One electron on the bare nuclei of boron trichloride

The 4 nuclei of BCl₃ are fixed by this idealized Z-matrix, in bohr and degrees:
Cl1
B2 Cl1 3.5
Cl3 B2 3.5 Cl1 120
Cl4 B2 3.5 Cl1 120 Cl3 180
One nonrelativistic electron in ℝ³ has H = −½Δ − Σ Zᵢ/rᵢ in atomic units. We enclose the deepest levels of this ion, BCl₃⁵⁵⁺.

Bounds are rounded outwards (lower ones down, upper ones up). Percentages come from the printed numbers.

Near a nucleus Z, the other 3 attract by Φ + U₁ + U₂ + …, where the multipole Uₗ has the angular mean square (Mₗrˡ)²/(2l+1), so M₁ is the field. Its 1s level should be near e = −Z²/2 − Φ. Distances are shown rounded, but all sums use them unrounded.
Cl1, Cl3 and Cl4: Φ = 5/3.5 + 2×17/6.06 ≈ 7.037, so e ≈ −151.537. The fields at Cl1, 0.46 from Cl3, 0.46 from Cl4 and 0.41 from B2, combine to M₁ = 1.21; M₂ = 0.215 and M₃ = 0.043.

Cutting space into disjoint balls and their exterior, with Neumann conditions, lowers every level. For a nucleus alone in a ball of radius d, the slopes of hydrogen's regular s and p solutions at Zd give floors, in units of Z²: Cl (d = 0.9) has its first two levels above −0.501×289 and −0.126×289; B (d = 0.8) has no level under −0.53×25. In Cl1's ball the others attract by at most Σ Z/(distance − 0.9) ≈ 5/2.6 + 2×17/5.16, which rounds up to 8.6. The exterior's potential is harmonic, so it is lowest on some ball's surface. For each ball, here are that attraction, the floors under its first two levels, and the floor under the potential on its surface.
ball | others | first | second | surface
Cl1, Cl3, Cl4 | 8.6 | −153.4 | −45.1 | −27.5
B2 | 18.9 | −32.2 | – | −25.2
So at most 3 levels lie under ρ = −45.1, set by Cl1's second level, and the ground energy is at least −153.4, against −1568 for the united atom. The balls tried give no ρ a full hartree above the 1s levels of B, so those aren't enclosed.

With that count, Temple's lower bound lies about σ²/(−45.1 − e) under the energy of a trial function with variance σ². A plain 1s has σ² ≈ M₁²/Z² + 9M₂²/2Z⁴ + 45M₃²/Z⁶. The factor 1 + Σ Uₗ(1/(lZ²) + r/((l+1)Z)), over l ≤ L, cancels those multipoles and gains about 9M₁²/4Z⁴ + 15M₂²/2Z⁶ + 525M₃²/8Z⁸.
Cl1, Cl3 and Cl4: σ² ≈ 1.21²/289 + 0.215²/18560 + 0.043²/536390 ≈ 0.0051, and with every remainder bounded it is at most 0.0051, costing 0.0051/106 = 4.8×10⁻⁵. Polarizing gains 3.9×10⁻⁵ + 1.4×10⁻⁸ + 1.7×10⁻¹¹, and leaves σ² ≤ 2.8×10⁻⁶, 1.5×10⁻⁸, 1.2×10⁻⁸ for L = 1, 2, 3.

Lehmann's method treats the 3 functions together: if (H−λ)(H−ρ) is negative on the span of m of them, m levels lie between λ and ρ. Terms between sites are bounded by Cauchy–Schwarz. This and Ritz's upper bounds take 0.2 s of interval arithmetic. The table has each level's enclosure without polarization, its widths before rounding as L grows, and the best enclosure.
level | near | L=0 | widths at L=1, 2, 3 | best | width/Φ
1 | Cl1/Cl3/Cl4 | [−151.537165, −151.537116] | 3×10⁻⁸, 1×10⁻¹⁰, 1×10⁻¹⁰ | [−151.537156320, −151.537156319] | 1×10⁻⁸%
2 | Cl1/Cl3/Cl4 | [−151.537165, −151.537116] | 3×10⁻⁸, 1×10⁻¹⁰, 1×10⁻¹⁰ | [−151.537156320, −151.537156319] | 1×10⁻⁸%
3 | Cl1/Cl3/Cl4 | [−151.537165, −151.537116] | 3×10⁻⁸, 1×10⁻¹⁰, 1×10⁻¹⁰ | [−151.537156320, −151.537156319] | 1×10⁻⁸%

Cl3 and Cl4, 6.06 apart, have an element of H − e of at most 2×10⁻¹⁷ between their functions. Levels 2 and 3 aren't resolved, and differ by at most 1.0×10⁻⁹. The balls' −153.4 was 1.2% too low.